Stacking of close-packed layers, with V₂, V₃, V₄, V₅ and V₆

An infinite stack of close-packed layers has each layer in position A, B or C, unlike the one below. Let δₖ be 1 if layers i − k and i have the same position, and 0 otherwise. The energy is the sum over i of w = V₂δ₂ + V₃δ₃ + V₄δ₄ + V₅δ₅ + V₆δ₆. Bound the least energy per layer, E₀, over all sequences, for (V₂, V₃, V₄, V₅, V₆) = (2, 3, 2, −1, 2), (7, 8, −3, −6, −1) and (3, 2, 1, −1, −1).

Call a layer h if its two neighbours have the same position, and c otherwise. Then δ₂ = 1 after h, δ₃ = 1 after cc, δ₄ = 1 after chc, hch or hhh, δ₅ = 1 after ccch, cchh, chhc, hccc or hhcc and δ₆ = 1 after ccccc, cchcc, chcch, chchh, chhhc, hcchc, hchch, hchhh, hhchc, hhhch or hhhhh. A sequence is a walk v → v′ on 16 states, the last four symbols, and w(x) is the cost of appending x. For any function u, u(v′) − u(v) telescopes, so E₀ ≥ min [w + u(v′) − u(v)] over all steps. Any cycle's mean cost is an upper bound, and the best u reaches the minimum mean cycle.

For (2, 3, 2, −1, 2), no step is cheaper than appending c to cchh, so E₀ ≥ −1.

v | w(c) | w(h)
cccc | 5 | 1
ccch | 2 | 1
cchc | 5 | 4
cchh | −1 | 4
chcc | 2 | 4
chch | 2 | 4
chhc | 2 | 4
chhh | 2 | 4
hccc | 3 | 1
hcch | 4 | 1
hchc | 3 | 6
hchh | −1 | 6
hhcc | 2 | 2
hhch | 4 | 2
hhhc | 2 | 6
hhhh | 0 | 6

Write the state as abde, with c = +1 and h = −1. A linear program finds the best polynomial u of each degree.
Karp's algorithm finds the cycle (cchh) = 12R, which gives E₀ ≤ 1. Gaps are relative to the full range of the energy per layer, from the minimum to the maximum mean cycle, 5.
Degree 1, 4 coefficients: u = (e − 2b)/4 gives E₀ ≥ 1/2, a gap of 10%.
Degree 2, 10 coefficients: u = (e + bd − 2b − d − be)/4 gives E₀ ≥ 1. Then no excess Δ = w + u(v′) − u(v) − 1 is negative:

v | u | Δ(c) | Δ(h)
cccc | −1/2 | 4 | 0
ccch | −1/2 | 1 | 0
cchc | −1/2 | 5 | 3
cchh | −1/2 | 0 | 4
chcc | 1/2 | 0 | 2
chch | −1/2 | 1 | 3
chhc | 3/2 | 0 | 1
chhh | 1/2 | 2 | 3
hccc | −1/2 | 2 | 0
hcch | −1/2 | 3 | 0
hchc | −1/2 | 3 | 5
hchh | −1/2 | 0 | 6
hhcc | 1/2 | 0 | 0
hhch | −1/2 | 3 | 1
hhhc | 3/2 | 0 | 3
hhhh | 1/2 | 0 | 5

Δ vanishes along cchh → chhc → hhcc → hcch → cchh, which repeats (cchh), the polytype 12R with layers ABCACABCBCAB, so E₀ = (2V₂ + V₃ + 3V₅)/4 = 1. Other cycles, such as (ccchh) = 5H, have no excess either. In all, 7 steps on 6 states lie on such cycles. The largest eigenvalue of their adjacency matrix is the root 1.1673 of x⁵ − x − 1, whose logarithm, 0.155, is the residual entropy per layer. Now vary V₃ alone. As E₀ is concave, certificates at the crossings and limits (not shown) prove the whole table.

a ground state | E₀ | range
(c) = 3C | 2 + V₃ | V₃ ≤ −13/3
(cccchh) = 18R | (3V₃ − 1)/6 | −13/3 ≤ V₃ ≤ −1/3
(ccchh) = 5H | (2V₃ − 1)/5 | −1/3 ≤ V₃ ≤ 3
(cchh) = 12R | (1 + V₃)/4 | 3 ≤ V₃ ≤ 17/3
(chh) = 9R | 5/3 | V₃ ≥ 17/3

For (7, 8, −3, −6, −1), no step is cheaper than appending c to cchh, so E₀ ≥ −6.

v | w(c) | w(h)
cccc | 7 | 1
ccch | −3 | 1
cchc | 7 | 4
cchh | −6 | 4
chcc | 2 | 6
chch | −3 | 6
chhc | 2 | 4
chhh | −1 | 4
hccc | 8 | 1
hcch | −4 | 1
hchc | 8 | 3
hchh | −6 | 3
hhcc | 2 | 7
hhch | −4 | 7
hhhc | 2 | 3
hhhh | 0 | 3

Karp's algorithm finds the cycle (ch) = 4H, which gives E₀ ≤ 0. Gaps are relative to the full range, 7.
Degree 1, 4 coefficients: u = (5e − 4b − 4d)/4 gives E₀ ≥ −3/2, a gap of 21%.
Degree 2, 10 coefficients: u = (7e − 2b − d − 3ab − 3ae − 5bd − 8de)/4 gives E₀ ≥ 0. Then no excess Δ = w + u(v′) − u(v) is negative:

v | u | Δ(c) | Δ(h)
cccc | −15/4 | 7 | 3
ccch | −7/4 | 2 | 0
cchc | 13/4 | 5 | 4
cchh | −11/4 | 0 | 4
chcc | 5/4 | 0 | 3
chch | 13/4 | 0 | 0
chhc | 13/4 | 0 | 1
chhh | −11/4 | 5 | 1
hccc | −3/4 | 5 | 0
hcch | −7/4 | 1 | 0
hchc | 25/4 | 3 | 0
hchh | −11/4 | 0 | 3
hhcc | 5/4 | 0 | 4
hhch | 1/4 | 2 | 4
hhhc | 13/4 | 0 | 0
hhhh | −23/4 | 9 | 3

Δ vanishes along chch → hchc → chch, which repeats (ch), the polytype 4H with layers ABCB, so E₀ = (V₂ + 2V₄ + V₆)/2 = 0. The only other such cycle, (ccchh) = 5H, shares no state with it, so there is no residual entropy. Now vary V₆ alone.

a ground state | E₀ | range
(chchhh) = 6H | (8 + 3V₆)/3 | V₆ ≤ −13/3
(ch) = 4H | (1 + V₆)/2 | −13/3 ≤ V₆ ≤ −1
(ccchh) = 5H | 0 | V₆ ≥ −1

For (3, 2, 1, −1, −1), no step is cheaper than appending c to cchh, so E₀ ≥ −1.

v | w(c) | w(h)
cccc | 1 | 2
ccch | 1 | 2
cchc | 1 | 4
cchh | −1 | 4
chcc | 1 | 2
chch | 1 | 2
chhc | 1 | 4
chhh | −1 | 4
hccc | 2 | 2
hcch | 0 | 2
hchc | 2 | 3
hchh | −1 | 3
hhcc | 1 | 3
hhch | 0 | 3
hhhc | 1 | 3
hhhh | 0 | 3

Karp's algorithm finds the cycle (c) = 3C, which gives E₀ ≤ 1. Gaps are relative to the full range, 2.
Degree 1, 4 coefficients: u = 3e/4 gives E₀ ≥ 1/2, a gap of 25%.
Degree 2, 10 coefficients: u = (d + 3e − de)/4 gives E₀ ≥ 1. Then no excess Δ = w + u(v′) − u(v) − 1 is negative:

v | u | Δ(c) | Δ(h)
cccc | 3/4 | 0 | 0
ccch | −1/4 | 1 | 0
cchc | 3/4 | 0 | 2
cchh | −5/4 | 0 | 3
chcc | 3/4 | 0 | 0
chch | −1/4 | 1 | 0
chhc | 3/4 | 0 | 2
chhh | −5/4 | 0 | 3
hccc | 3/4 | 1 | 0
hcch | −1/4 | 0 | 0
hchc | 3/4 | 1 | 1
hchh | −5/4 | 0 | 2
hhcc | 3/4 | 0 | 1
hhch | −1/4 | 0 | 1
hhhc | 3/4 | 0 | 1
hhhh | −5/4 | 1 | 2

Δ vanishes along cccc → cccc, which repeats (c), the polytype 3C with layers ABC, so E₀ = V₃ + V₆ = 1. The only other such cycles, (cch) = 6H and (ccchh) = 5H, share no state with it or each other, so there is no residual entropy. Now vary V₃ alone.

a ground state | E₀ | range
(c) = 3C | V₃ − 1 | V₃ ≤ 2
(cch) = 6H | (1 + V₃)/3 | 2 ≤ V₃ ≤ 19/5
(chchh) = 10H | 8/5 | V₃ ≥ 19/5